Weighted clusters for the spin-1/2 Heisenberg model in a field on a bond-depleted body-centred cubic lattice, J = (0.5, 1, 0.6), h = 2.5

Spins 1/2 sit on an infinite body-centred cubic lattice with 2/5 of its bonds removed. Its 3D cell has five sites (A, B1 to B4), and B3(0,−1,0) is B3 shifted by (0,−1,0) cells. Each cell's twelve bonds form three symmetry classes:
class 1, J₁ = 0.5: A–B1, A–B2, A–B3, A–B4 (making four-arm stars)
class 2, J₂ = 1: B1–B3(0,−1,0), B1–B4(0,0,1), B2–B3(−1,0,−1), B2–B4(−1,1,0) (making squares)
class 3, J₃ = 0.6: A–B1(1,0,0), A–B2(1,0,0), A–B3(−1,0,0), A–B4(−1,0,0) (making four-arm stars)
H = Σ J Sᵢ·Sⱼ − h Σ Sᶻᵢ counts each bond once, with h = 2.5 and ħ = 1. Bound the ground-state energy per site, e.

Bounds are rounded outwards (lower ones down, upper ones up), and the levels in the term-by-term sum down; a tiny safety margin can shift even round values. Gaps and percentages come from the printed numbers.

Let c₁, c₂, c₃ be the means of ⟨S·S⟩ over each class and m(A), m(B) those of ⟨Sᶻ⟩ over each letter's sites. Then e = 0.4 c₁ + 0.8 c₂ + 0.48 c₃ − 0.5 m(A) − 2m(B). Let each bond take the field (25/44)|J| from an A site and (25/31)|J| from a B site. One bond splits by its total Sᶻ, with levels −0.125 ± √(0.25² + (325/5456)²), −1193/5456, 2557/5456 in class 1; −0.75, 0.25, −69/124, 131/124 in class 2; −0.15 ± √(0.3² + (195/2728)²), −3579/13640, 7671/13640 in class 3. Term by term, e ≥ −(4/5) × 0.382 − (4/5) × 0.75 − (4/5) × 0.4584 > −1.2724.

Any state bounds e from above. These repeat a unit along the given cell vectors, perhaps with commuting or disjoint gates on top, so that interval arithmetic can evaluate them on the infinite lattice.
optimized unit | repeated by | e ≤
ten unentangled spins | (1,0,0) (1,−1,1) (0,1,1) | −0.8953
ten spins with 24 commuting gates exp(−iθSᶻSᶻ), one a bond, in local axes | (1,0,0) (1,−1,1) (0,1,1) | −0.9163
one 16-site and one 4-site cluster | (2,0,0) (1,−1,1) (0,1,1) | −0.9098
one 16-site and one 4-site cluster joined by four 4-site gates | (2,0,0) (1,−1,1) (1,−1,−1) | −0.9167

For Anderson's cluster bound, spread one cell's total couplings, 2 for c₁, 4 for c₂, 2.4 for c₃, −2.5 for m(A) and −10 for m(B), over the matching terms in a cluster, to make an operator W. Averaged over its symmetry copies, ⟨W⟩ = 5e in the ground state, so e ≥ λ/5 for its lowest eigenvalue λ. The weights can be tuned, and other terms added with weights that cancel over equivalent places, since neither changes that average. These are six of 50 clusters tried with tuned weights, each the best trade-off of bound and simplicity in its size range, except V, picked as a weaker contrast:
I, B1 with its four neighbours and one further site: B1, A(−1,0,0), A, B3(0,−1,0), B4(0,0,1), B3(−1,0,0)
II, B1 with its four neighbours and three further sites: B1, A(−1,0,0), A, B3(0,−1,0), B4(0,0,1), B2(1,−1,1), B3(−1,0,0), B2
III, B1 with its four neighbours and five further sites: B1, A(−1,0,0), A, B3(0,−1,0), B4(0,0,1), B2(1,−1,1), B3(−1,0,0), B4(−1,0,0), B2, A(1,0,1)
IV, a class-2 square with its eight neighbours: B1, B3(0,−1,0), B2(1,−1,1), B4(0,0,1), A, A(0,−1,0), A(0,0,1), A(1,−1,1), A(−1,0,0), A(1,−1,0), A(1,0,1), A(0,−1,1)
V, a square with eight of its 14 neighbours: A, B1, A(−1,0,0), B2, B3(−1,0,0), B4(−1,0,0), B3(0,−1,0), B4(−1,1,0), B1(−1,0,0), B2(−1,0,0), B1(1,0,0), B2(1,0,0)
VI, a class-2 square with its eight neighbours and two further sites: B1, B3(0,−1,0), B2(1,−1,1), B4(0,0,1), A(0,−1,0), A, A(0,0,1), A(1,−1,1), A(−1,0,0), A(0,−1,1), A(1,−1,0), A(1,0,1), B1(1,−1,0), B2(1,0,1)

The table has certified lower bounds on e, with the number of free weights in brackets. The gap is from a row's best bound to the best trial state's energy, relative to that energy's magnitude, 0.9167.
cluster | sites | bonds by class | equal weights | tuned weights | added pair terms | added three-site terms | gap | seconds
I | 6 | 2+2+2 | −1.1552 | −0.9804 (7) | −0.9803 (13) | −0.9803 (17) | 6.9% | 0.3
II | 8 | 3+4+3 | −1.0139 | −0.9699 (13) | −0.9632 (31) | −0.9631 (61) | 5.1% | 0.8
III | 10 | 4+4+5 | −1.0763 | −0.9606 (18) | −0.9547 (54) | −0.9539 (148) | 4.1% | 17
IV | 12 | 4+4+4 | −0.9541 | −0.9511 (1) | −0.9510 (7) | −0.9510 (15) | 3.7% | 3
V | 12 | 6+2+6 | −1.3210 | −0.9660 (9) | −0.9623 (33) | −0.9614 (93) | 4.9% | 19
VI | 14 | 6+4+6 | −1.0391 | −0.9483 (10) | −0.9471 (58) | not run | 3.3% | 25
On VI, tuned weights close 74% of the gap from −1.0391 and added pair terms 0.98%. The 10 sites of III beat the 12 of V by 0.0075.

Number the sites of IV from 1 to 12. Each row's terms share its weight evenly.
for | terms | equal weight | mean in a ground state of that W | tuned weight
c₁ | 1–5, 2–6, 3–8, 4–7 | 2 | −0.089 | 2
c₂ | 1–2, 1–4, 2–3, 3–4 | 4 | −0.042 | 4
c₃ | 1–9, 2–10, 3–12, 4–11 | 2.4 | −0.242 | 2.4
m(A) | 5, 6, 7, 8 | −1.25 | 0.304 | −1.1
m(A) | 9, 10, 11, 12 | −1.25 | 0.114 | −1.4
m(B) | 1, 2, 3, 4 | −10 | 0.332 | −10
Equal weights let m(A) be 0.114 on site 9 but 0.304 on the equivalent site 5. Tuning gives these two terms the weights −0.35 and −0.28, and both means become 0.210 in a mixture of the tuned W's lowest states. For total Sᶻ = 1, 2, 3, 4, 5, W's lowest levels are −4.6811, −4.7462, −4.7552, −4.7015, −4.5484, and no other sector goes below the least of them. With these rounded weights, interval Cholesky factorization proves W ≥ −4.7553, so e ≥ −0.9511.

The best lower bound is the table's entry for VI with added pair terms, whose certificate isn't printed. So −0.9471 ≤ e ≤ −0.9167, which is 0.0214 to 0.0518 below the unentangled state's −0.8953. Diagonalizing 15 sites with periods (2,0,1) (1,1,0) (1,0,−1) gives an uncertified −0.8647, which the upper bound rules out for the infinite lattice.
uncertified mean | optimum of cluster VI | best trial state | difference × coefficient in e
c₁ | −0.1792 | −0.0771 | 0.0408
c₂ | −0.0353 | −0.0123 | 0.0184
c₃ | −0.1898 | −0.1038 | 0.0413
m(A) | 0.1637 | 0.2124 | −0.0244
m(B) | 0.3371 | 0.3600 | −0.0458
The last column adds up to 0.0303, which differs from cluster VI's gap of 0.0304 owing to rounding.

Retuning cluster IV, without added terms, at other values of h gives these bounds, beside some of its uncertified means:
h | e ≥ | m(A) | m(B)
1 | −0.6551 | 0.07 | 0.11
1.5 | −0.7202 | 0.03 | 0.19
2 | −0.8198 | 0.12 | 0.26
3 | −1.1197 | 0.30 | 0.40
3.5 | −1.3301 | 0.50 | 0.50
4.5 | −1.8301 | 0.50 | 0.50
Used as a trial state at another h, the original ground state has energy e + (−0.2 m(A) − 0.8 m(B))(h − 2.5), which can't be below that row's bound. Since e ≤ −0.9167, h = 3 gives 0.2 m(A) + 0.8 m(B) ≤ (−1.1197 + 0.9167)/(−0.5) ≤ 0.406 and h = 1.5 gives 0.2 m(A) + 0.8 m(B) ≥ (−0.7202 + 0.9167)/1 ≥ 0.196.